Two qubits with XY exchange, and two modes with transverse and quadrature coupling

With Pauli matrices X, Y, Z and untruncated oscillators a and b, in units of a's quantum,
H = 1.5(Z₁ + Z₂) − 0.25(X₁X₂ + Y₁Y₂) + a†a + 1.5b†b + 0.4(X₁ + X₂)(a + a†) + [0.3iY₂b† + h.c.].
Bound the ground energy E from below, by sums of squares and by constraints on the ground state's moments.

Bounds are rounded outwards (lower ones down, upper ones up). Gaps and percentages come from the printed numbers.

H is real and commutes with Z₁Z₂(−1)^(a†a + b†b). A Ritz state with up to 8 quanta gives E ≤ −3.12240184, which is S ≈ 0.122 below the uncoupled level at −3.000. Dropping the squares A†A with A = 0.4(X₁ + X₂) + a and 1.5A†A with A = 0.2iY₂ + b leaves −0.38 + 1.5(Z₁ + Z₂) − 0.57X₁X₂ − 0.25Y₁Y₂, so E ≥ −3.3971, a gap of 2.3 S.

Any other squares A†A may be dropped too, if what remains acts on the qubits alone. Letting A combine a, a†, b, b† and qubit operators of the same symmetry gives −3.1256, closing 99% of that gap. Further terms in A, the best pair first, with the runners-up in brackets:
Z₁Z₂a and Z₁Z₂a†: −3.12314, 99.7% closed (in their place, the pair with X₁X₂a would reach about −3.12320 and that with Z₂a −3.12333).

Pruned and rounded, such a certificate is H = R + Σ Qᵢⱼvᵢ†vⱼ, with Q positive semidefinite and given by its lower triangle:
v = (X₁, iY₁, X₂, iY₂, a, a†, b, b†),
Q = [0.795; −0.75, 0.723; −0.125, 0.132, 0.789; 0.134, −0.125, −0.75, 0.737; 0.262, −0.142, 0.263, −0.144, 0.926; 0.138, −0.142, 0.137, −0.144, 0, 0.074; 0.006, 0.007, −0.102, 0.204, −0.02, −0.033, 1.486; −0.006, 0.007, 0.102, −0.096, 0.033, 0.02, 0, 0.014].
Expanding reproduces H's terms with oscillators, for example:
X₁a: 0.262 + 0.138 = 0.4
X₂a: 0.263 + 0.137 = 0.4
iY₂b: −0.204 − 0.096 = −0.3
a†a: 0.926 + 0.074 = 1
b†b: 1.486 + 0.014 = 1.5
iY₁a: 0.142 − 0.142 = 0
iY₂a: 0.144 − 0.144 = 0
X₁b: 0.006 − 0.006 = 0
iY₁b: −0.007 + 0.007 = 0
X₂b: −0.102 + 0.102 = 0
What remains is R = −3.132, so E ≥ −3.132. This short version closes 97% of the first gap.

Allowing every A that is linear in the oscillators is the same as minimizing ⟨H⟩ over moments of degree 2 with all ⟨A†A⟩ ≥ 0, and gives −3.1224091. An eigenstate also has ⟨[H, O]⟩ = 0.
A ground state has ⟨O†[H, O]⟩ ≥ 0 as well, since O cannot lower its energy. The cases that limit the fourth moments are
O = a²: ⟨0.8(X₁a†²a + X₂a†²a) + 2a†²a²⟩ ≤ 0.
O = ab: ⟨0.3iY₂a†b†a + 0.4(X₁a†b†b + X₂a†b†b) + 2.5a†b†ab⟩ ≤ 0.
O = b²: ⟨0.6iY₂b†²b + 3b†²b²⟩ ≤ 0.

In the table O runs over the products whose commutator fits the degree, and ⟨Oᵢ†[H, Oⱼ]⟩ is a positive matrix.
constraints | moments | lower bound | gap/S | time
degree 2: squares | 65 | −3.1224091 | 6.0e-5 | 20 ms
and [H, O] | 65 | −3.1224053 | 2.8e-5 | 30 ms
and O†[H, O] | 65 | −3.1224053 | 2.8e-5 | 60 ms
degree 4: squares alone | 291 | −3.1224091 | 6.0e-5 | 0.2 s
and O†[H, O] for O = a², ab, b² | 291 | −3.12240234 | 4.1e-6 | 0.3 s
and [H, O] | 291 | −3.12240208 | 2.0e-6 | 0.4 s
and O†[H, O] | 291 | −3.12240186* | 1.6e-7 | 0.8 s
*Proved, but the solver was too inaccurate to tell whether these constraints give more.
Squares of degree 4 alone gain nothing, as their quartic terms cannot cancel. The solver's residuals are bounded with the ground state's ‖aᵏψ‖ ≤ 0.8ᵏ and ‖bᵏψ‖ ≤ 0.2ᵏ, which follow from taking those powers for O. Maximizing ⟨H⟩ under the last row's constraints gives E ≤ −3.1224018 with no trial state.

With ⟨H⟩ held below the Ritz bound, the sixth row encloses these moments of the equal mixture of ground states:
moment | first row's optimum (uncertified) | proved
⟨Z₁⟩ | −0.967 | [−0.9668, −0.9667]
⟨Z₂⟩ | −0.958 | [−0.9584, −0.9583]
⟨X₁X₂⟩ | 0.067 | [0.0668, 0.0669]
⟨Y₁Y₂⟩ | −0.002 | [−0.0019, −0.0018]
⟨X₁a⟩ | −0.144 | [−0.1445, −0.1443]
⟨X₂a⟩ | −0.143 | [−0.1434, −0.1433]
⟨iY₂b⟩ | 0.067 | [0.0665, 0.0666]
⟨a²⟩ | 0.115 | [0.1150, 0.1151]
⟨a†a⟩ | 0.045 | [0.0447, 0.0448]